Temple's bound for HeH₅⁶⁺ as a piece of the face-centred cubic lattice

Nuclei 1–6, of charges 1, 2, 1, 1, 1, 1, are fixed at (0,0,0), (0,1,1), (1,1,0), (2,1,1), (3,1,0) and (3,2,1), in units of 1.5/√2. An electron in ℝ³, at distances r₁, …, r₆ from them, has H = −½Δ − 1/r₁ − 2/r₂ − 1/r₃ − 1/r₄ − 1/r₅ − 1/r₆ in atomic units. We enclose its ground energy E from a trial function's mean ⟨H⟩ and variance σ².

Bounds are rounded outwards (lower ones down, upper ones up), and gaps come from the printed numbers. Each basis's ⟨H⟩ and Eckart's numerator are rounded up, and ρ and Eckart's denominator down.

The point group is C₁, and no two sites are equivalent. The distances, which the sums use unrounded, are
site | to 1 | to 2 | to 3 | to 4 | to 5 | to 6 | others' charge/distance, summed | ⟨H⟩ in its 1s orbital
1 | 0 | 1.5 | 1.5 | 2.60 | 3.35 | 3.97 | 2.94 | −3.18
2 | 1.5 | 0 | 1.5 | 2.12 | 3.35 | 3.35 | 2.40 | −4.39
3 | 1.5 | 1.5 | 0 | 1.5 | 2.12 | 2.60 | 3.52 | −3.66
4 | 2.60 | 2.12 | 1.5 | 0 | 1.5 | 1.5 | 3.33 | −3.53
5 | 3.35 | 3.35 | 2.12 | 1.5 | 0 | 1.5 | 2.70 | −3.01
6 | 3.97 | 3.35 | 2.60 | 1.5 | 1.5 | 0 | 2.57 | −2.89

If ρ is at most the next level, then ⟨(H−E)(H−ρ)⟩ ≥ 0, so E ≥ ⟨H⟩ − σ²/(ρ − ⟨H⟩) once ⟨H⟩ < ρ. Birman–Schwinger with N Sturmian shells on each of the 6 sites and a bounded tail certifies these floors under the first three levels:
N | lowest | second | third | time
2 | −6.76 | −4.92 | −4.76 | 30 ms
4 | −5.01 | −3.93 | −3.47 | 60 ms
6 | −4.69 | −3.81 | −3.27 | 0.2 s
8 | −4.615 | −3.771 | −3.226 | 2.0 s
So take ρ = −3.78.

As a first trial function u, add up
e^(−3r₁²);
2e^(−0.4r₂²) + 10e^(−3r₂²);
e^(−0.4r₃²) + 2e^(−3r₃²);
e^(−3r₄²).
With T = −½Δ and V = T − H, normalized u has ⟨T⟩ = 1.661, ⟨V⟩ = 6.006, ‖Tu‖² = 9.39, 2⟨Tu,Vu⟩ = 31.88 and ⟨V²⟩ = 46.42. So ⟨H⟩ is in [−4.346, −4.345] and σ² = ‖Hu‖² − ⟨H⟩² ≈ 9.39 − 31.88 + 46.42 − 18.88, from unrounded integrals, is at most 5.06, which gives E ≥ −4.346 − 5.06/0.565 ≥ −13.4.

Now give each site Gaussians with exponents 0.08×2.5ʲ, j = 0–31 for s, 1–10 for p, 1–6 for d and 2–4 for f; the interval integrals take 16 s. Temple uses the Ritz vector, and Lehmann's bound is Temple's maximized over the basis, which grows in j or in angular momentum, whichever gives the smaller σ². The split is the percentage of σ² within 0.06 of a site, from 0.06 to 0.6, and beyond 0.6 (uncertified).
basis | size | ⟨H⟩ | σ² ≤ | split | Temple | Lehmann | its gap/(−E)
s, j≤3 | 24 | −4.354 | 3.13 | 34/53/13 | −9.81 | −7.64 | 72%
s, j≤6 | 42 | −4.509 | 2.71 | 80/15/5 | −8.23 | −6.22 | 38%
s, j≤10 | 66 | −4.515 | 0.705 | 73/9/18 | −5.48 | −5.20 | 15%
s, j≤15 | 96 | −4.515 | 0.244 | 24/26/50 | −4.85 | −4.81 | 6.5%
sp, j≤15 | 276 | −4.5614 | 0.0614 | 84/4/12 | −4.640 | −4.624 | 1.4%
sp, j≤20 | 306 | −4.5614 | 0.0157 | 37/16/47 | −4.582 | −4.580 | 0.41%
spd, j≤20 | 486 | −4.56249 | 0.00581 | 90/3/7 | −4.5700 | −4.5695 | 0.15%
spd, j≤25 | 516 | −4.56249 | 0.00111 | 49/15/36 | −4.5640 | −4.5638 | 0.029%
spd, j≤31 | 552 | −4.562493 | 0.000607 | 8/28/64 | −4.56327 | −4.56314 | 0.014%
spdf, j≤31 | 678 | −4.562522 | 0.000119 | 34/26/40 | −4.56268 | −4.56265 | 0.0028%
In the last row Temple's bound is 0.000119/0.783 ≈ 0.00015 under ⟨H⟩, and beats the Sturmian floor −4.615.

Raising the top exponent from 7.3×10⁶ to 7.1×10⁸ divides σ² by 5.2 and lifts Temple's bound by 0.0060, while the unrounded ⟨H⟩ moves by less than 10⁻⁹. A missing cusp costs variance in proportion to (charge × ψ)² at the site. The best ψ has |ψ| = 0.22 at {1}, |ψ| = 1.4 at {2}, |ψ| = 0.36 at {3}, |ψ| = 0.16 at {4}, |ψ| = 0.035 at {5} and |ψ| = 0.025 at {6}, which, counting every site, predicts shares of 1%, 97%, 2%, <1%, <1% and <1%; within 0.06 of the sites, the row spd, j≤20 has 1%, 97%, 2%, <1%, <1% and <1%. In the row s, j≤6, Lehmann's vector cuts Temple's error, measured from −4.562522, 2.2-fold although only 59% of it is the wanted state; 37% is the last row's second Ritz state, at −3.75.

Leaving out some of the 678 functions moves the two unrounded bounds as follows:
left out | ⟨H⟩ rises by | Lehmann falls by
j>10 | 2.4×10⁻⁵ | 0.26
exponents up to 0.2 | 7.2×10⁻⁶ | 4.8×10⁻⁵
p | 0.0024 | 0.033
d | 0.00064 | 0.0072
f | 2.8×10⁻⁵ | 0.00049
those on {1} | 0.0025 | 0.039
those on {2} | 0.19 | 0.18
those on {3} | 0.0064 | 0.031
those on {4} | 0.0012 | 0.0028
those on {5} | 5.8×10⁻⁵ | 0.00033
those on {6} | 3.0×10⁻⁵ | 0.00023

The second level's floor from N = 2, −4.92, is under E itself and can't serve as ρ. With ρ = −3.93 from N = 4, Temple's last gap would be 0.00019 in place of 0.00015. Lehmann's method with two levels under ρ = −3.23 gives E ≥ −4.56260. Its floor for the second level, with the second Ritz value, puts that level in [−3.745609, −3.745522], which is [0.81691, 0.81708] above E. By Eckart's inequality, at most (⟨H⟩ − E)/(ρ − E) ≤ 7.8×10⁻⁵/0.782 ≤ 0.00010 of the last Ritz vector's squared norm lies outside the true state. Altogether −4.5626 ≤ E ≤ −4.562522.